The saturation field of the spin-(½, 2, 2) Heisenberg diamond chain with bonds between its nodes

Each cell n ∈ ℤ has spins aₙ, bₙ and cₙ of lengths ½, 2 and 2 (ħ = 1), and

H = H₀ − h Sᶻ_total, with H₀ = Σₙ [aₙ·bₙ + aₙ·cₙ + bₙ·aₙ₊₁ + cₙ·aₙ₊₁ + 2 bₙ·cₙ − aₙ·aₙ₊₁].

Bracket h_sat, the least h at which the polarized state is a ground state.

Upper bounds are rounded up, after adding a tiny safety margin.

The polarized state has ⟨H₀⟩ = 4 × 1 + 2 × 4 − 1/4 = 11.75 per cell. A magnon (one spin lowered by a step) of momentum k costs an eigenvalue of h + T, where the Hermitian matrix T has

T_aa = −7 − cos k, T_bb = −5, T_cc = −5, T_ab = 1 + e^(−ik), T_ac = 1 + e^(−ik), T_bc = 4.

With u = cos k, det(h + T) = (h − 9)(h² − uh − 8h − 3u + 3). The largest root in h is the same at every k (a flat band). Below it a magnon lowers the energy, so h_sat ≥ h₁ = 9.

For each spin let ν = s − Sᶻ and β = S⁺/√(2s). Then, summing the quadratic form over sites, H = const + β†(h + T)β + V, with

V = Σₙ [ν(aₙ)ν(bₙ) + ν(aₙ)ν(cₙ) + ν(bₙ)ν(aₙ₊₁) + ν(cₙ)ν(aₙ₊₁) + 2 ν(bₙ)ν(cₙ) − ν(aₙ)ν(aₙ₊₁) + (h − 5) ν(bₙ)(ν(bₙ) − 1)/4 + (h − 5) ν(cₙ)(ν(cₙ) − 1)/4].

At h = 9, with |A|² = A†A, β†(h + T)β = Σₙ [(1/4) |a⁺ₙ + 2b⁺ₙ + 2c⁺ₙ + a⁺ₙ₊₁|² + (3/4) |a⁺ₙ − a⁺ₙ₊₁|²]. Magnons attract through ν(aₙ)ν(aₙ₊₁), so h₁ might not suffice.

From above, H is the sum of the translates of

K = a₁·b₁ + a₁·c₁ + b₁·a₂ + c₁·a₂ + 2 b₁·c₁ − a₁·a₂ − h[(1/2) (aᶻ₁ + aᶻ₂) + bᶻ₁ + cᶻ₁],

whose polarized state lies below all its states with 1, 2, 3 and 4 magnons beyond h ≈ 9.00000, 8.484, 7.718 and 6.789 respectively (no larger number needs more than the highest of these), so h_sat ≤ 9.00001.

So 9 ≤ h_sat ≤ 9.00001, which is within 0.00001 of h₁.

With coupling g on aₙ·aₙ₊₁, the cluster a₁…c₂ confirms each h₁ as h_sat to 0.00001:

g | h₁ | reached at
each of −0.25, −0.5, −1.5, −2 and −3 | 9 | every k